Density-matrix bounds for arsine (AsH₃) as the As–H1 bond stretches, (8e, 7o)

The model geometry is C3v, with these bond lengths in Å: each As–H 1.52. Angle: H1–As–H2 92°. From there As–H1 is set to r = 1.3, 1.52, 1.8, 2.2, 2.6, 3 and 3.8 Å, the pieces moving rigidly. At each point H is the Coulomb Hamiltonian of 8 electrons in the 7 natural orbitals of a ¹A′ CASSCF/cc-pVDZ solution, with 14 inner orbitals (10 a′, 4 a″) kept full. This finite model is defined by its integrals in double precision, and its lower bounds say nothing about the continuum.

Orbitals at 1.52 Å (Cs labels; main atomic weights):
1 (a′): on As; As 4s 79%, H 1s 15%
2 (a′): σ(As–H); As 4p 68%, H 1s 31%
3 (a′): σ(As–H1); As 4p 46%, H1 1s 36%
4 (a″): σ(As–H2, As–H3); H2/H3 1s 53%, As 4p 46%
5 (a′): σ*(As–H1); As 4p 53%, H1 1s 30%
6 (a″): σ*(As–H2, As–H3); As 4p 53%, H2/H3 1s 46%
7 (a′): σ*(As–H); H 1s 49%, As 4p 26%

E(r) is H's lowest singlet eigenvalue, in millihartree (mEh) from −2235.897 hartree. The correlation energy will mean its depth below the restricted Hartree–Fock solution of H that is reached from Φ, the closed-shell determinant of these orbitals with most weight in that state. How do the lower bounds hold up along this path, and do MP2 or coupled cluster fall below them?

Energy bounds are rounded outwards (lower ones down, upper ones up), and MP2, CCSD and CCSD(T) energies towards E. The bounds' gaps, and the percentages that follow, come from the printed numbers.

⟨H⟩ is linear in the one- and two-electron density matrices (the moments), so its minimum under conditions that every state obeys is a lower bound, here certified in interval arithmetic. The minimizing moments are called the optimum. With annihilators a, occupations n = a†a and their total N, ⟨B†B⟩ ≥ 0 for any linear combination B of monomials aa (D), a†a† (Q) or a†a (G). For aaa (T1) or a†aa (T2), the three-electron terms cancel in ⟨B†B + BB†⟩ ≥ 0. The moments are spin-invariant, and obey the sum rules ⟨X(N − 8)⟩ = ⟨XS_z⟩ = 0 for X = 1 or a†a.

Full CI gives the trial state Ψ (¹A′), which is numerically exact, so the gaps below are the lower bounds' own slack.
r | natural occupations | weight of Φ | correlation energy | E ≤
1.3 Å | 1.99 1.98 1.97 1.97 0.03 0.03 0.02 | 0.96 | 48.8 | −25.980
1.52 Å | 1.99 1.98 1.97 1.97 0.03 0.03 0.02 | 0.95 | 52.5 | −53.224
1.8 Å | 1.99 1.97 1.97 1.94 0.06 0.03 0.03 | 0.94 | 59.9 | −40.195
2.2 Å | 1.99 1.97 1.97 1.86 0.15 0.03 0.03 | 0.90 | 75.9 | −2.369
2.6 Å | 1.99 1.97 1.97 1.70 0.31 0.04 0.03 | 0.82 | 99.8 | 27.244
3 Å | 1.99 1.97 1.97 1.49 0.51 0.04 0.03 | 0.72 | 130 | 43.385
3.8 Å | 1.99 1.97 1.97 1.18 0.82 0.04 0.03 | 0.57 | 185 | 52.942

Lower bounds, with each gap as a share of the correlation energy:
r | DQ | DQG | DQG+T1 | DQG+T1+T2
1.3 Å | −69.3 (89%) | −31.77 (12%) | −27.895 (3.9%) | −26.018 (0.078%)
1.52 Å | −93.2 (76%) | −58.93 (11%) | −55.064 (3.5%) | −53.265 (0.078%)
1.8 Å | −85.3 (75%) | −46.14 (9.9%) | −42.097 (3.2%) | −40.243 (0.080%)
2.2 Å | −53.2 (67%) | −8.91 (8.6%) | −4.55 (2.9%) | −2.428 (0.078%)
2.6 Å | −27.4 (55%) | 20.26 (7.0%) | 24.86 (2.4%) | 27.175 (0.069%)
3 Å | −14.0 (44%) | 36.34 (5.4%) | 41.03 (1.8%) | 43.314 (0.055%)
3.8 Å | −7.6 (33%) | 46.31 (3.6%) | 50.82 (1.1%) | 52.882 (0.032%)
mean seconds | 0.08 | 0.1 | 0.3 | 2.0

Next is the DQG optimum, uncertified. An eigenvalue is the least value of a condition's mean square over B with coefficients of norm 1 (– if above −10⁻⁵).
r | DQG gap | largest difference from Ψ's occupations | T1 eigenvalue | T2 eigenvalue | gap closed by T1
1.3 Å | 5.79 | 0.0058 | −0.0051 | −0.0067 | 67%
1.52 Å | 5.706 | 0.0057 | −0.0051 | −0.0066 | 68%
1.8 Å | 5.945 | 0.0076 | −0.0059 | −0.0073 | 68%
2.2 Å | 6.541 | 0.010 | −0.0073 | −0.0096 | 67%
2.6 Å | 6.984 | 0.011 | −0.0077 | −0.011 | 66%
3 Å | 7.045 | 0.010 | −0.0080 | −0.012 | 67%
3.8 Å | 6.632 | 0.014 | −0.0082 | −0.012 | 68%

At 1.52 Å, Ψ has the leading weights |2222000⟩ 0.955, |2202200⟩ 0.0061, |2220020⟩ 0.0061 (digits are occupations of that point's natural orbitals, in order). The DQG optimum violates T1, for example on orbitals 2 [σ(As–H)], 3 [σ(As–H1)], 4 [σ(As–H2, As–H3)], 5 [σ*(As–H1)], 6 [σ*(As–H2, As–H3)] and 7 [σ*(As–H)]. Take B₁ = a₅↑a₄↑a₂↑, B₂ = a₆↑a₃↑a₂↑ and B₃ = a₇↑a₄↑a₂↑ (braces are anticommutators).
rounded mean of | Ψ | DQG
{B₁†, B₁} = n₂↑n₄↑n₅↑ + (1−n₂↑)(1−n₄↑)(1−n₅↑) = 1 − n₂↑ − n₄↑ − n₅↑ + n₂↑n₄↑ + n₂↑n₅↑ + n₄↑n₅↑ | 0.0102 | 0.0094
{B₂†, B₂} = n₂↑n₃↑n₆↑ + (1−n₂↑)(1−n₃↑)(1−n₆↑) | 0.0102 | 0.0094
{B₃†, B₃} = n₂↑n₄↑n₇↑ + (1−n₂↑)(1−n₄↑)(1−n₇↑) | 0.0044 | 0.0023
{B₁†, B₂} = [n₂↑ + (1−n₂↑)]a†₄↑a†₅↑a₆↑a₃↑ = a†₄↑a†₅↑a₆↑a₃↑ | 0.0041 | 0.0058
{B₁†, B₃} = [n₂↑n₄↑ − (1−n₂↑)(1−n₄↑)]a†₅↑a₇↑ = −(1 − n₂↑ − n₄↑)a†₅↑a₇↑ | −0.0029 | −0.0030
{B₂†, B₃} = [n₂↑ + (1−n₂↑)]a†₃↑a†₆↑a₇↑a₄↑ = a†₃↑a†₆↑a₇↑a₄↑ | 0.0029 | 0.0030
For B = B₁ − B₂ + 2B₃, the last column gives ⟨B†B + BB†⟩ = 0.0094 + 0.0094 + 4×0.0023 − 2×0.0058 − 4×0.0030 − 4×0.0030 = −0.0076, against 0.0066 in Ψ. Alone, this 3×3 block gives E ≥ −58.86, closing 1.2% of the gap.

That optimum also violates T2, for example on orbitals 1 [on As], 2 [σ(As–H)] and 7 [σ*(As–H)]. Take B₁ = a†₂↓a₇↑a₁↑ and B₂ = a†₁↓a₇↑a₁↑.
rounded mean of | Ψ | DQG
{B₁†, B₁} = n₁↑(1−n₂↓)n₇↑ + (1−n₁↑)n₂↓(1−n₇↑) = n₂↓ − n₁↑n₂↓ + n₁↑n₇↑ − n₂↓n₇↑ | 0.0056 | 0.0067
{B₂†, B₂} = n₁↑(1−n₁↓)n₇↑ + (1−n₁↑)n₁↓(1−n₇↑) | 0.0011 | 0.0010
{B₁†, B₂} = −[n₁↑n₇↑ − (1−n₁↑)(1−n₇↑)]a†₁↓a₂↓ = (1 − n₁↑ − n₇↑)a†₁↓a₂↓ | 0.0020 | 0.0033
In the last column the cross term's size exceeds the Cauchy–Schwarz limit √(0.0067×0.0010) = 0.0026. For B = B₁ − 2B₂, ⟨B†B + BB†⟩ = 0.0067 + 4×0.0010 − 4×0.0033 = −0.0025, against 0.0020 in Ψ. Alone, this 2×2 block gives E ≥ −58.90, closing 0.5% of the gap.

At 3 Å, where the DQG gap is largest in mEh, Ψ has the leading weights |2222000⟩ 0.720, |2220200⟩ 0.245, |2112011⟩ 0.0091. The DQG optimum violates T1, for example on orbitals 1 [on As], 2, 3 [σ(As–H2, As–H3)] and 7 [σ*(As–H2, As–H3)]. Take B₁ = a₇↑a₃↑a₁↑ and B₂ = a₇↑a₃↑a₂↑.
rounded mean of | Ψ | DQG
{B₁†, B₁} = n₁↑n₃↑n₇↑ + (1−n₁↑)(1−n₃↑)(1−n₇↑) = 1 − n₁↑ − n₃↑ − n₇↑ + n₁↑n₃↑ + n₁↑n₇↑ + n₃↑n₇↑ | 0.0070 | 0.0051
{B₂†, B₂} = n₂↑n₃↑n₇↑ + (1−n₂↑)(1−n₃↑)(1−n₇↑) | 0.0015 | 0.0008
{B₁†, B₂} = [n₃↑n₇↑ − (1−n₃↑)(1−n₇↑)]a†₁↑a₂↑ = −(1 − n₃↑ − n₇↑)a†₁↑a₂↑ | −0.0011 | −0.0041
In the last column the cross term's size exceeds the Cauchy–Schwarz limit √(0.0051×0.0008) = 0.0020. For B = B₁ + B₂, ⟨B†B + BB†⟩ = 0.0051 + 0.0008 − 2×0.0041 = −0.0023, against 0.0063 in Ψ. Alone, this 2×2 block gives E ≥ 36.45, closing 1.6% of the gap.

That optimum also violates T2, for example on orbitals 2, 3 [σ(As–H2, As–H3)] and 5 [σ*(As–H1)]. Take B₁ = a†₂↓a₅↑a₃↑ and B₂ = a†₃↓a₅↑a₂↑.
rounded mean of | Ψ | DQG
{B₁†, B₁} = (1−n₂↓)n₃↑n₅↑ + n₂↓(1−n₃↑)(1−n₅↑) = n₂↓ − n₂↓n₃↑ − n₂↓n₅↑ + n₃↑n₅↑ | 0.0090 | 0.0105
{B₂†, B₂} = n₂↑(1−n₃↓)n₅↑ + (1−n₂↑)n₃↓(1−n₅↑) | 0.0077 | 0.0048
{B₁†, B₂} = −[n₅↑ + (1−n₅↑)]a†₃↑a†₃↓a₂↓a₂↑ = −a†₃↑a†₃↓a₂↓a₂↑ | −0.0076 | −0.0088
In the last column the cross term's size exceeds the Cauchy–Schwarz limit √(0.0105×0.0048) = 0.0071. For B = B₁ + B₂, ⟨B†B + BB†⟩ = 0.0105 + 0.0048 − 2×0.0088 = −0.0023, against 0.0015 in Ψ. Alone, this 2×2 block gives E ≥ 36.37, closing 0.4% of the gap.

At 3.8 Å, Ψ has the leading weights |2222000⟩ 0.572, |2220200⟩ 0.393, |2112011⟩ 0.0073. The DQG optimum violates T1, for example on orbitals 1 [on As], 2, 3 [σ(As–H2, As–H3)] and 7 [σ*(As–H2, As–H3)]. Take B₁ = a₇↑a₃↑a₁↑ and B₂ = a₇↑a₃↑a₂↑.
rounded mean of | Ψ | DQG
{B₁†, B₁} = n₁↑n₃↑n₇↑ + (1−n₁↑)(1−n₃↑)(1−n₇↑) = 1 − n₁↑ − n₃↑ − n₇↑ + n₁↑n₃↑ + n₁↑n₇↑ + n₃↑n₇↑ | 0.0071 | 0.0051
{B₂†, B₂} = n₂↑n₃↑n₇↑ + (1−n₂↑)(1−n₃↑)(1−n₇↑) | 0.0016 | 0.0004
{B₁†, B₂} = [n₃↑n₇↑ − (1−n₃↑)(1−n₇↑)]a†₁↑a₂↑ = −(1 − n₃↑ − n₇↑)a†₁↑a₂↑ | −0.0011 | −0.0041
In the last column the cross term's size exceeds the Cauchy–Schwarz limit √(0.0051×0.0004) = 0.0014. For B = B₁ + B₂, ⟨B†B + BB†⟩ = 0.0051 + 0.0004 − 2×0.0041 = −0.0027, against 0.0065 in Ψ. Alone, this 2×2 block, the better of two tried, gives E ≥ 46.44, closing 2.0% of the gap.

MP2, CCSD (iterated from the CISD amplitudes) and CCSD(T) are floating-point values for the same H, on the restricted Hartree–Fock solution that Φ relaxes to. A value below a lower bound is marked with the first rung that shows it. A ? means that the printed bounds do not decide. Unmarked values lie above E.
r | HOMO–LUMO gap (hartree) | MP2 | CCSD | CCSD(T)
1.3 Å | 0.71 | −9.5 | −25.851 | −25.945
1.52 Å | 0.71 | −34.9 | −53.094 | −53.189
1.8 Å | 0.61 | −18.1 | −40.052 | −40.160
2.2 Å | 0.47 | 28.5 | −2.210 | −2.346
2.6 Å | 0.36 | 71.4 | 27.383 | 27.214 ?
3 Å | 0.28 | 102.5 | 43.449 | 43.253 < DQG+T1+T2
3.8 Å | 0.18 | 124.1 | 52.835 < DQG+T1+T2 | 52.65 < DQG+T1+T2
CCSD(T) is below this H's exact energy at 3 Å and 3.8 Å, at 3.8 Å by at least 52.882 − 52.65 = 0.232 mEh (0.13% of the correlation energy). CCSD is below this H's exact energy at 3.8 Å, by at least 52.882 − 52.835 = 0.047 mEh (0.025% of the correlation energy).

One point's lower bound and another's upper bound enclose E(3.8 Å) − E(1.52 Å), which the trial energies put at 106.166.
conditions | at least | at most | width over that
DQG | 46.31 − (−53.224) = 99.534 | 52.942 − (−58.93) = 111.872 | 12%
DQG+T1 | 50.82 − (−53.224) = 104.044 | 52.942 − (−55.064) = 108.006 | 3.7%
DQG+T1+T2 | 52.882 − (−53.224) = 106.106 | 52.942 − (−53.265) = 106.207 | 0.095%
DQG proves that 1.52 Å is the lowest of these points in this orbital space, whereas DQ cannot rule out 1.3 Å or 1.8 Å.